Is there a gap in a qubit chain with the moves 0111 ↔ 1110 and 1011 ↔ 1101?

Each site of an infinite chain has the states |0⟩, |1⟩, and H = Σhᵢ, where hᵢ acts on 4 consecutive sites as P₁ + P₂ + 2P₃, with orthogonal projectors on
P₁: |0111⟩ − 2|1110⟩
P₂: |1011⟩ − |1101⟩
P₃: |1001⟩
Bound Δ, the infimum of the positive spectrum over all finite defects and domain walls between zero-energy states.

Lower bounds on the levels εₘ are rounded down.

The moves conserve the count N(1). Up to period 3, the repeating patterns on which no term acts are 0, 1 and 01.

On 5 sites, h₁+h₂ splits the strings on which it acts into connected classes:
00111 01110 11100: [[1,−2,0], [−2,5,−2], [0,−2,4]]/5, eigenvalues 0, 3/5, 7/5
01001 (and 3 more with this spectrum): 2
01011 01101 (and 1 more with this spectrum): [[1,−1], [−1,1]]/2, eigenvalues 0, 1
01111 10111 11011 11101 11110: [[2,0,0,−4,0], [0,7,−5,0,−4], [0,−5,10,−5,0], [−4,0,−5,13,0], [0,−4,0,0,8]]/10, characteristic polynomial x(100x⁴ − 400x³ + 525x² − 250x + 29), eigenvalues 0, 0.168, 0.760, 1.24, 1.83

On 7 sites, h₁+h₂+h₃+h₄ has these classes:
0000111 0001110 0011100 0111000 1110000: [[1,−2,0,0,0], [−2,5,−2,0,0], [0,−2,5,−2,0], [0,0,−2,5,−2], [0,0,0,−2,4]]/5, characteristic polynomial x(25x² − 40x + 11)(25x² − 60x + 31), eigenvalues 0, (4 − √5)/5, (6 − √5)/5, (4 + √5)/5, (6 + √5)/5
0001001 (and 17 more with this spectrum): 2
0001011 0001101 (and 3 more with this spectrum): [[1,−1], [−1,1]]/2, eigenvalues 0, 1
the 19 strings connected to 0001111: eigenvalues 0.0199, 0.139, 0.170, 0.301, …
the 21 strings connected to 0011111: eigenvalues 0.0256, 0.142, 0.213, 0.399, …
0101011 0101101 0110101 (and 1 more with this spectrum): [[1,−1,0], [−1,2,−1], [0,−1,1]]/2, eigenvalues 0, 1/2, 3/2
0111111 1011111 1101111 1110111 1111011 1111101 1111110: [[2,0,0,−4,0,0,0], [0,7,−5,0,−4,0,0], [0,−5,12,−5,0,−4,0], [−4,0,−5,20,−5,0,−4], [0,−4,0,−5,18,−5,0], [0,0,−4,0,−5,13,0], [0,0,0,−4,0,0,8]]/10, eigenvalues 0.00742, 0.204, 0.701, 1.02, …
1001001: 4
1001011 1001101 (and 1 more with this spectrum): [[5,−1], [−1,5]]/2, eigenvalues 2, 3

Lower bounds. Let εₘ be the least nonzero level of m consecutive terms with open ends. Terms more than 3 apart commute, so their products are ≥ 0, and ‖h‖ ≤ 2. Squaring the block and adding its translates, as Knabe did, then gives Δ ≥ (mεₘ − 3² × 2)/(m − 3), which no length below makes positive. A semidefinite program also looks for a γ for which H² − γH splits into positive m-term pieces and positive distant products, so Δ ≥ γ.
m | largest matrix | εₘ ≥ | in the class of | unknowns in the program | γ | seconds
4 | 21 | 0.00742 | 0111111 | 109 | fails (≈ −0.78) | 0.05
5 | 48 | 0.00782 | 01111111 | 494 | fails (≈ −0.65) | 0.2
6 | 90 | 0.00573 | 000001111 | – | not run | 0.03
7 | 194 | 0.00138 | 0000001111 | – | not run | 0.07

Upper bounds. H maps a finite defect in such patterns only to other shapes and positions of it, and any positive level among these is at least Δ (z is the Bloch phase per step, tried at ±1). A search of hundreds of defects for low levels gave these examples:
- …000 1011 000… and …000 1101 000… form a closed class, which stays in place. On it 2H = [[1,−1], [−1,1]]. Here there is 1 zero mode, and the next level is 1.
- …111 0 111… only hops, in steps of 1. On it 10H = 20 − 5z − 5z⁻¹ − 4z³ − 4z⁻³. At z = 1 this is 1/5.
- …0101 1010… only hops, in steps of 2. On it 2H = 2 − z − z⁻¹. Its rank is 0 at z = 1 but 1 at z = −1. So a band rises continuously from zero, as about 2.0 times the squared change in wave number.

Hence Δ = 0, and no block of any length could give a positive bound.